Contact forces on a line: energy bounds for AAB, AAAB, AAAAB and AAAAAB with masses 4 : 1

Particles on a continuous line, at zero total momentum, have H = Σpᵢ²/2mᵢ − Σgᵢⱼ δ(xᵢ − xⱼ), with ħ = 1, masses m_A = 4 and m_B = 1, and couplings g_AA = 1 and g_AB = 1. Like particles are bosons. Bound the bottom E of the spectrum of AAB, AAAB, AAAAB and AAAAAB, and test its stability.

Bounds given as decimals are rounded outwards (lower ones down, upper ones up), and decimal values of ε down. Percentages come from the printed numbers.

Pairs. If the kinetic energy is shared out as Σaᵢⱼpᵢⱼ², with pᵢⱼ conjugate to xᵢ − xⱼ, each attractive pair contributes at least −g²/4a. With μ the reduced mass, the naive a = 1/[2μ(N − 1)], for N particles, drops the pairs' overall motion, and Hall and Post's a = (mᵢ + mⱼ)/(2μΣm) does not. Their optimized version also mixes spectators' momenta into each pᵢⱼ (particles are numbered alphabetically). Percentages are gaps to the best upper bound, relative to its size.
For AAB, the attractive pairs AA and AB get a = (1/8, 5/16) and E ≥ −2 + 2 × (−4/5) = −18/5 (54%), or a = (2/9, 25/72) and E ≥ −9/8 + 2 × (−18/25) ≥ −2.565 (9.8%). Optimizing gained nothing, once the mixing was rounded to simple fractions.
For AAAB, the attractive pairs AA and AB get a = (1/12, 5/24) and E ≥ 3 × (−3) + 3 × (−6/5) = −63/5 (85%), or a = (2/13, 25/104) and E ≥ 3 × (−13/8) + 3 × (−26/25) ≥ −7.995 (17%). Optimizing gained nothing, once the mixing was rounded to simple fractions.
For AAAAB, the attractive pairs AA and AB get a = (1/16, 5/32) and E ≥ 6 × (−4) + 4 × (−8/5) = −152/5 (105%), or a = (2/17, 25/136) and E ≥ 6 × (−17/8) + 4 × (−34/25) ≥ −18.19 (23%). Optimizing gained nothing, once the mixing was rounded to simple fractions.
For AAAAAB, the attractive pairs AA and AB get a = (1/20, 1/8) and E ≥ 10 × (−5) + 5 × (−2) = −60 (119%), or a = (2/21, 25/168) and E ≥ 10 × (−21/8) + 5 × (−42/25) = −693/20 (27%). Optimizing gained nothing, once the mixing was rounded to simple fractions.

Orderings. Cut space into the orderings of the particles, and split each contact's g into shares y and y′ for the two orderings that meet there. In one ordering, give the particles numbers u that step up by y from left to right. Completing the squares |∂ᵢΨ + 2mᵢuᵢΨ|², with Σmu shifted to 0, absorbs those shares and leaves the energy ε = −2[Σmu² − (Σmu)²/Σm], so E ≥ min ε. One choice is y = g/2. Another is Barta's, 2mᵢuᵢ = −∂ᵢ ln ψ for ψ = exp(−Σκᵢⱼ|xᵢ − xⱼ|) with κ = μg, and then ε is ψ's local energy. Mirror images are counted together.
For AAB, κ = 2 (AA) and 4/5 (AB).
ordering | ε for y = g/2 | 2mu from ψ | its ε
AAB | −2 | −14/5, 6/5, 8/5 | −61/25
ABA | −4 | −14/5, 0, 14/5 | −49/25
Halving is limited by ABA, where u = (0, 1/2, 1) and E ≥ −2[17/4 − (9/2)²/9] = −4 (71%). Barta's choice is limited by AAB, and gives E ≥ −61/25 (4.5%).
For AAAB, κ = 2 (AA) and 4/5 (AB).
ordering | ε for y = g/2 | 2mu from ψ | its ε
AAAB | −76/13 | −24/5, −4/5, 16/5, 12/5 | −178/25
AABA | −124/13 | −24/5, −4/5, 4/5, 24/5 | −154/25
Halving is limited by AABA, where u = (0, 1/2, 1, 3/2) and E ≥ −2[11 − 9²/13] = −124/13 (40%). Barta's choice is limited by AAAB, and gives E ≥ −178/25 (4.6%).
For AAAAB, κ = 2 (AA) and 4/5 (AB).
ordering | ε for y = g/2 | 2mu from ψ | its ε
AAAAB | −220/17 | −34/5, −14/5, 6/5, 26/5, 16/5 | −386/25
AAABA | −310/17 | −34/5, −14/5, 6/5, 8/5, 34/5 | −14
AABAA | −20 | −34/5, −14/5, 0, 14/5, 34/5 | −338/25
Halving is limited by AABAA, where u = (0, 1/2, 1, 3/2, 2) and E ≥ −2[27 − 17²/17] = −20 (35%). Barta's choice is limited by AAAAB, and gives E ≥ −386/25 (4.2%).
For AAAAAB, κ = 2 (AA) and 4/5 (AB).
ordering | ε for y = g/2 | 2mu from ψ | its ε
AAAAAB | −170/7 | −44/5, −24/5, −4/5, 16/5, 36/5, 4 | −142/5
AAAABA | −218/7 | −44/5, −24/5, −4/5, 16/5, 12/5, 44/5 | −662/25
AAABAA | −242/7 | −44/5, −24/5, −4/5, 4/5, 24/5, 44/5 | −638/25
Halving is limited by AAABAA, where u = (0, 1/2, 1, 3/2, 2, 5/2) and E ≥ −2[193/4 − (51/2)²/21] = −242/7 (26%). Barta's choice is limited by AAAAAB, and gives E ≥ −142/5 (3.8%).

Best shares. Maximizing min ε, with y + y′ ≥ g at each contact, is a convex problem, whose solution is rounded here. The last column compares its multipliers with the orderings' probabilities in the best one-term trial state shown below, each rounded so that they add up to 1. For AAB:
ordering | y | ε | probability
AAB | 0.5, 0.618 | −2.340 | 0.799 / 0.778
ABA | 0.382, 0.382 | −2.335 | 0.201 / 0.222
So E ≥ −2.340, and with six decimals in y, E ≥ −2.3385 (0.12%, 0.05 s).
For AAAB:
ordering | y | ε | probability
AAAB | 0.5, 0.5, 0.734 | −6.812 | 0.694 / 0.681
AABA | 0.5, 0.5, 0.266 | −6.818 | 0.306 / 0.319
So E ≥ −6.818, and with six decimals in y, E ≥ −6.8133 (0.094%, 0.02 s).
For AAAAB:
ordering | y | ε | probability
AAAAB | 0.5, 0.5, 0.5, 0.851 | −14.83 | 0.626 / 0.616
AAABA | 0.5, 0.5, 0.617, 0.149 | −14.83 | 0.261 / 0.268
AABAA | 0.5, 0.383, 0.383, 0.5 | −14.83 | 0.113 / 0.116
So E ≥ −14.83, and with six decimals in y, E ≥ −14.8240 (0.066%, 0.02 s).
For AAAAAB:
ordering | y | ε | probability
AAAAAB | 0.5, 0.5, 0.5, 0.5, 0.967 | −27.37 | 0.577 / 0.547
AAAABA | 0.5, 0.5, 0.5, 0.734, 0.033 | −27.39 | 0.234 / 0.248
AAABAA | 0.5, 0.5, 0.5, 0.266, 0.5 | −27.36 | 0.189 / 0.205
So E ≥ −27.39, and with six decimals in y, E ≥ −27.371 (0.051%, 0.02 s).

Upper bounds. The state exp(−Σ c × gap between neighbours) is continuous if each rate c depends only on the two groups that the gap separates, and an ordering then has weight Π1/c, as does its mirror image.
For AAB, ψ has c = 14/5 (A|AB) and 8/5 (B|AA), and the weighted mean of its ε gives E ≤ −7/3. A sum of six such terms gives −2.3358 (0.1 s).
For AAAB, ψ has c = 24/5 (A|AAB), 12/5 (B|AAA) and 28/5 (AA|AB), and the weighted mean of its ε gives E ≤ −34/5. Rates (4.9, 2.3, 5.6) give −6.8045, and a sum of six such terms gives −6.8069 (0.2 s).
For AAAAB, ψ has c = 34/5 (A|AAAB), 16/5 (B|AAAA), 48/5 (AA|AAB) and 42/5 (AB|AAA), and the weighted mean of its ε gives E ≤ −74/5. Rates (6.9, 3, 9.7, 8.4) give −14.8119, and a sum of six such terms gives −14.8142 (0.9 s).
For AAAAAB, ψ has c = 44/5 (A|AAAAB), 4 (B|AAAAA), 68/5 (AA|AAAB), 56/5 (AB|AAAA) and 72/5 (AAA|AAB), and the weighted mean of its ε gives E ≤ −82/3. A sum of six such terms gives −27.357 (1.8 s).

Result. The same method bounds the fragments, whose energies are the break-up thresholds. For AAB, −2.3385 ≤ E ≤ −2.3358. The thresholds obey E(AA) ≥ −1 and E(AB) ≥ −2/5, so AAB is stable by at least 1.3. For AAAB, −6.8133 ≤ E ≤ −6.8069. The thresholds obey E(AAA) ≥ −4.0000, E(AAB) ≥ −2.3385 and E(AB) + E(AA) ≥ −1.4000, so AAAB is stable by at least 2.8. For AAAAB, −14.8240 ≤ E ≤ −14.8142. The thresholds obey E(AAAA) ≥ −10.0000, E(AAAB) ≥ −6.8133, E(AAA) + E(AB) ≥ −4.4000 and E(AAB) + E(AA) ≥ −3.3385, so AAAAB is stable by at least 4.8. For AAAAAB, −27.371 ≤ E ≤ −27.357. The thresholds obey E(AAAAA) ≥ −20.000, E(AAAAB) ≥ −14.824, E(AAAA) + E(AB) ≥ −10.400 and E(AAAB) + E(AA) ≥ −7.814, and the rest are no lower than the last, so AAAAAB is stable by at least 7.3.